The ground-state spin of Mn₉Fe₆ as a triangulated polyhedron with 15 vertices

Sites 1, 2, 3, 5, 8, 10, 12, 13, 15 are Mn²⁺ (s = 5/2); sites 4, 6, 7, 9, 11, 14 are Fe³⁺ (s = 5/2). H = Σ J Sᵢ·Sⱼ over 39 bonds (model values, cm⁻¹):
J = 60 on 4–14, 6–7, 9–11
J = 4 on the path 7–8–…–12, 1–4, 1–6, 2–6, 2–9, 3–4, 3–9, 4–5, 4–10, 5–6, 5–7, 5–14, 6–8, 7–12, 7–13, 8–11, 10–14, 11–15, 13–14, 14–15
J = 1 on 1–2, 1–3, 1–5, 2–3, 2–8, 3–10, 5–13, 8–12, 10–15, 12–13, 12–15, 13–15
Without diagonalizing, which total spin from 1/2 to 75/2 has the least energy E(S)? M is the total Sᶻ.

Bounds are rounded outwards (lower ones down, upper ones up). Differences and the percentage come from the printed bounds.

Lieb–Mattis fails on the loop 1–2–3–1, with its 3 antiferromagnetic bonds. A best collinear state turns 4, 6, 9, 12, 13, 15 down and frustrates 15 bonds, for an energy −1800 + 2×206.25 = −1387.5 and |M| = 15/2. Others tie with it at |M| = 5/2. A matrix-product state certifies E(9/2) ≤ −1717.4. Any sector with a lower bound above that is out.

Split H − 41M into solvable pieces, whose minima add up to a lower bound. S(A) sums the spins on the sites A, and a ⊗ b → c gives the sizes of two spins and of their sum. M′ is a piece's own M:
  S₁·S₅ − 5M′ is least at 5/2 ⊗ 5/2 → 4: 1.25 − 5×4 = −18.75; likewise S₂·S₈, S₃·S₁₀, S₅·S₁₃, S₈·S₁₂ and S₁₀·S₁₅
  52 S₄·S₁₄ is least at 5/2 ⊗ 5/2 → 0: 52×(−8.75) = −455; likewise S₆·S₇ and S₉·S₁₁
  3 S₄·S(1,3) − 13.5M′ is least at 5/2 ⊗ 5 → 7/2: 3×(−11.5) − 13.5×(7/2) = −81.75; likewise S₆·S(1,2), S₇·S(12,13), S₉·S(2,3), S₁₁·S(12,15) and S₁₄·S(13,15)
  0.5 S(1,2,6)² − 4.5M′ is least at spin 7/2: 0.5×15.75 − 4.5×(7/2) = −7.875; likewise S(1,3,4)², S(2,3,9)², S(7,12,13)², S(11,12,15)² and S(13,14,15)²
  2 S(4,5,14)² − 11.5M′ is least at spin 5/2: 2×8.75 − 11.5×(5/2) = −11.25; likewise S(4,10,14)², S(5,6,7)², S(6,7,8)², S(8,9,11)² and S(9,10,11)²
Bonds in several pieces get their full J: 3 + 1 = 4 on 1–4; 52 + 2×4 = 60 on 4–14 (and bonds equivalent by symmetry). The pieces' fields total 2×13.5 + 5 + 2×4.5 = 41 on 1, 2, 3, 12, 13, 15; 13.5 + 2×11.5 + 4.5 = 41 on 4, 6, 7, 9, 11, 14; 2×11.5 + 2×5 = 33 on 5, 8, 10. The field missing on single spins costs at most 3×8×(5/2) = 60. Subtract the squares' s(s+1) terms, 393.75. The sum is −6×18.75 − 3×455 − 6×81.75 − 6×7.875 − 6×11.25 − 60 − 393.75 = −2536.5, so at M = S, E(S) ≥ −2536.5 + 41S. That reaches −1717.4 at S ≈ 19.98, and excludes S ≥ 41/2.

A moment bound minimizes ⟨H⟩ requiring only ⟨O†O⟩ ≥ 0 for spin polynomials O of a given degree, and that S² acts as S(S+1) in the moments used. Optimality adds two facts about a sector's lowest state: ⟨[H, Sᵢ·Sⱼ×Sₖ]⟩ = 0, and ⟨[O, [H, O]]⟩ ≥ 0 for O = Σ c Sᵢ·Sⱼ. Certified bounds on E(S) (costs are for S = 9/2), with a dash where one wasn't run:
S | multiplets | degree 1 (15 moments, <0.1 s) ≥ | degree 2 (547, 0.9 s) ≥ | + optimality (547, 2 s) ≥ | trial ≤
1/2 | 6.1×10⁸ | −1950.0 | −1725.2 | −1725.1 | −1716.8
3/2 | 1.2×10⁹ | −1950.6 | −1725.5 | −1725.4 | −1717.1
5/2 | 1.7×10⁹ | −1951.6 | −1725.9 | −1725.7 | −1717.1
7/2 | 2.1×10⁹ | −1952.9 | −1726.2 | −1726.0 | −1716.9
9/2 | 2.3×10⁹ | −1954.7 | −1726.4 | −1726.1 | −1717.4
11/2 | 2.5×10⁹ | −1956.2 | −1726.2 | −1725.9 | −1716.9
13/2 | 2.5×10⁹ | −1956.5 | −1725.3 | −1724.9 | −1715.7
15/2 | 2.5×10⁹ | −1955.4 | −1723.3 | −1722.8 | −1713.5
17/2 | 2.3×10⁹ | −1952.9 | −1720.1 | −1719.5 | −1710.3
19/2 | 2.1×10⁹ | −1949.1 | −1715.8 | – | –
21/2 | 1.8×10⁹ | −1944.0 | −1710.6 | – | –
23/2 | 1.5×10⁹ | −1937.4 | −1704.3 | – | –
25/2 | 1.3×10⁹ | −1929.4 | −1696.9 | – | –
27/2 | 1.0×10⁹ | −1919.9 | −1688.4 | – | –
29/2 | 7.7×10⁸ | −1908.8 | −1678.5 | – | –
31/2 | 5.8×10⁸ | −1895.9 | −1667.4 | – | –
33/2 | 4.2×10⁸ | −1881.2 | −1654.6 | – | –
35/2 | 2.9×10⁸ | −1864.4 | −1640.1 | – | –
37/2 | 2.0×10⁸ | −1845.2 | −1623.5 | – | –
39/2 | 1.3×10⁸ | −1823.4 | −1604.3 | – | –
The spins not listed are already excluded.

Degree 1 removes none; degree 2 removes S = 19/2 to 39/2; optimality removes none. E(9/2) is enclosed to 8.7 cm⁻¹ (0.51% of 1717.4). The bounds don't decide among S = 1/2 to 17/2. The trial energy for S = 5/2 is 0.3 cm⁻¹ above that for 9/2, and E(5/2) is enclosed to 8.6.

Uncertified mean ⟨Sᶻᵢ⟩ at M = S = 9/2 in the last relaxation (trial state in brackets): −0.19 (−0.26) on {1,2,3,12,13,15}, −0.09 (−0.06) on {4,6,7,9,11,14}, 2.06 (2.15) on {5,8,10}. Over all sites they add up to M, apart from rounding.